Temple's bound for an excited level of He₂H₆⁹⁺ as a piece of the square lattice

Nuclei 1–8, of charges 1, 1, 2, 1, 2, 1, 1, 1, are fixed in the xy plane at (0,1), (1,1), (2,0), (2,1), (3,0), (3,1), (4,1) and (5,1). An electron in ℝ³, at distances r₁, …, r₈ from them, has H = −½Δ − 1/r₁ − 1/r₂ − 2/r₃ − 1/r₄ − 2/r₅ − 1/r₆ − 1/r₇ − 1/r₈ in atomic units. We enclose the lowest level E that transforms like x under C₂v, about the centroid, from a trial function's mean ⟨H⟩ and variance σ².

Bounds are rounded outwards (lower ones down, upper ones up), and gaps come from the printed numbers. Each basis's ⟨H⟩ and Eckart's numerator are rounded up, and ρ and Eckart's denominator down.

The point group C₂v makes the sites within {1,8}, {2,7}, {3,5} and {4,6} equivalent. The distances, which the sums use unrounded, are
site | to 1 | to 2 | to 3 | to 4 | to 5 | to 6 | to 7 | to 8 | others' charge/distance, summed
1 | 0 | 1 | 2.24 | 2 | 3.16 | 3 | 4 | 5 | 3.81
2 | 1 | 0 | 1.41 | 1 | 2.24 | 2 | 3 | 4 | 5.39
3 | 2.24 | 1.41 | 0 | 1 | 1 | 1.41 | 2.24 | 3.16 | 5.62
4 | 2 | 1 | 1 | 0 | 1.41 | 1 | 2 | 3 | 6.75

All trial functions below have E's symmetry. If ρ is at most the next level of that symmetry, then ⟨(H−E)(H−ρ)⟩ ≥ 0, so E ≥ ⟨H⟩ − σ²/(ρ − ⟨H⟩) once ⟨H⟩ < ρ. Birman–Schwinger with N Sturmian shells on each of the 8 sites and a bounded tail certifies these floors under the first three such levels:
N | lowest | second | third | time
2 | −10.7 | −8.47 | −8.08 | 40 ms
4 | −7.26 | −5.68 | −4.67 | 50 ms
6 | −6.72 | −5.13 | −4.13 | 0.2 s
8 | −6.59 | −4.97 | −4.02 | 0.8 s
12 | −6.536 | −4.900 | −3.978 | 6.9 s
So take ρ = −4.9.

As a first trial function u, add up
2e^(−6rᵢ²) for i = 2, and its negative for i = 7;
7e^(−0.8rᵢ²) + 10e^(−6rᵢ²) for i = 3, and its negative for i = 5;
4e^(−0.8rᵢ²) + 3e^(−6rᵢ²) for i = 4, and its negative for i = 6.
With T = −½Δ and V = T − H, normalized u has ⟨T⟩ = 2.74, ⟨V⟩ = 9.06, ‖Tu‖² = 19.33, 2⟨Tu,Vu⟩ = 71.40 and ⟨V²⟩ = 97.86. So ⟨H⟩ is in [−6.32, −6.31] and σ² = ‖Hu‖² − ⟨H⟩² ≈ 19.33 − 71.40 + 97.86 − 39.85, from unrounded integrals, is at most 5.94, which gives E ≥ −6.32 − 5.94/1.41 ≥ −10.6.

Now give each site Gaussians with exponents 0.06×2.5ʲ, j = 0–32 for s, 0–16 for p, 0–7 for d and 2–5 for f, and keep their combinations of that symmetry; the interval integrals take 48 s. Temple uses the Ritz vector, and Lehmann's bound is Temple's maximized over the basis, which grows in j or in angular momentum, whichever gives the smaller σ². The split is the percentage of σ² within 0.05 of a site, from 0.05 to 0.5, and beyond 0.5 (uncertified).
basis | size | ⟨H⟩ | σ² ≤ | split | Temple | Lehmann | its gap/(−E)
s, j≤4 | 20 | −6.347 | 5.16 | 39/51/10 | −9.92 | −8.04 | 26%
s, j≤7 | 32 | −6.458 | 3.11 | 79/15/6 | −8.46 | −7.25 | 12%
s, j≤11 | 48 | −6.461 | 0.887 | 60/18/22 | −7.03 | −6.83 | 5.7%
s, j≤16 | 68 | −6.461 | 0.419 | 14/39/47 | −6.73 | −6.70 | 3.7%
sp, j≤16 | 204 | −6.5168 | 0.0703 | 74/11/15 | −6.561 | −6.548 | 0.48%
sp, j≤21 | 224 | −6.5168 | 0.0242 | 26/31/43 | −6.532 | −6.530 | 0.20%
spd, j≤21 | 320 | −6.51779 | 0.00593 | 90/4/6 | −6.5215 | −6.5212 | 0.052%
spd, j≤26 | 340 | −6.517795 | 0.00116 | 48/23/29 | −6.51852 | −6.51846 | 0.010%
spdf, j≤26 | 404 | −6.517812 | 0.000610 | 89/4/7 | −6.51819 | −6.51818 | 0.0056%
spdf, j≤32 | 428 | −6.5178127 | 0.000107 | 35/26/39 | −6.517879 | −6.517874 | 0.00094%
In the last row Temple's bound is 0.000107/1.62 ≈ 6.6×10⁻⁵ under ⟨H⟩, and beats the Sturmian floor −6.536.

Raising the top exponent from 1.3×10⁹ to 3.3×10¹¹ divides σ² by 5.7 and lifts Temple's bound by 0.00031, while the unrounded ⟨H⟩ moves by less than 10⁻⁹. A missing cusp costs variance in proportion to (charge × ψ)² at the site. The best ψ has |ψ| = 0.052 at {1,8}, |ψ| = 0.30 at {2,7}, |ψ| = 1.1 at {3,5} and |ψ| = 0.44 at {4,6}, which, counting every site, predicts shares of <1%, 2%, 94% and 4%; within 0.05 of the sites, the row spd, j≤21 has <1%, 2%, 95% and 3% (rounded to total 100%). In the row s, j≤7, Lehmann's vector cuts Temple's error, measured from −6.5178127, 2.7-fold although only 57% of it is the wanted state; 41% is the last row's second Ritz state, at −4.88.

Leaving out some of the 428 functions moves the two unrounded bounds as follows:
left out | ⟨H⟩ rises by | Lehmann falls by
j>11 | 1.3×10⁻⁵ | 0.11
exponents up to 0.15 | 5.8×10⁻⁷ | 2.8×10⁻⁶
p | 0.0014 | 0.024
d | 0.00022 | 0.0033
f | 1.7×10⁻⁵ | 0.00028
those on {1,8} | 9.7×10⁻⁵ | 0.00068
those on {2,7} | 0.0031 | 0.0069
those on {3,5} | 0.16 | 0.082
those on {4,6} | 0.0075 | 0.045

The second level's floor from N = 2, −8.47, is under E itself and can't serve as ρ. With ρ = −5.68 from N = 4, Temple's last gap would be 0.00013 in place of 6.6×10⁻⁵. Lehmann's method with two levels under ρ = −3.98 gives E ≥ −6.517852. Its floor for the second level of this symmetry, with the second Ritz value, puts that level in [−4.877987, −4.877913], which is [1.63982, 1.63994] above E. By Eckart's inequality, at most (⟨H⟩ − E)/(ρ − E) ≤ 4.0×10⁻⁵/1.61 ≤ 2.5×10⁻⁵ of the last Ritz vector's squared norm lies outside the true state. Altogether −6.517852 ≤ E ≤ −6.5178127.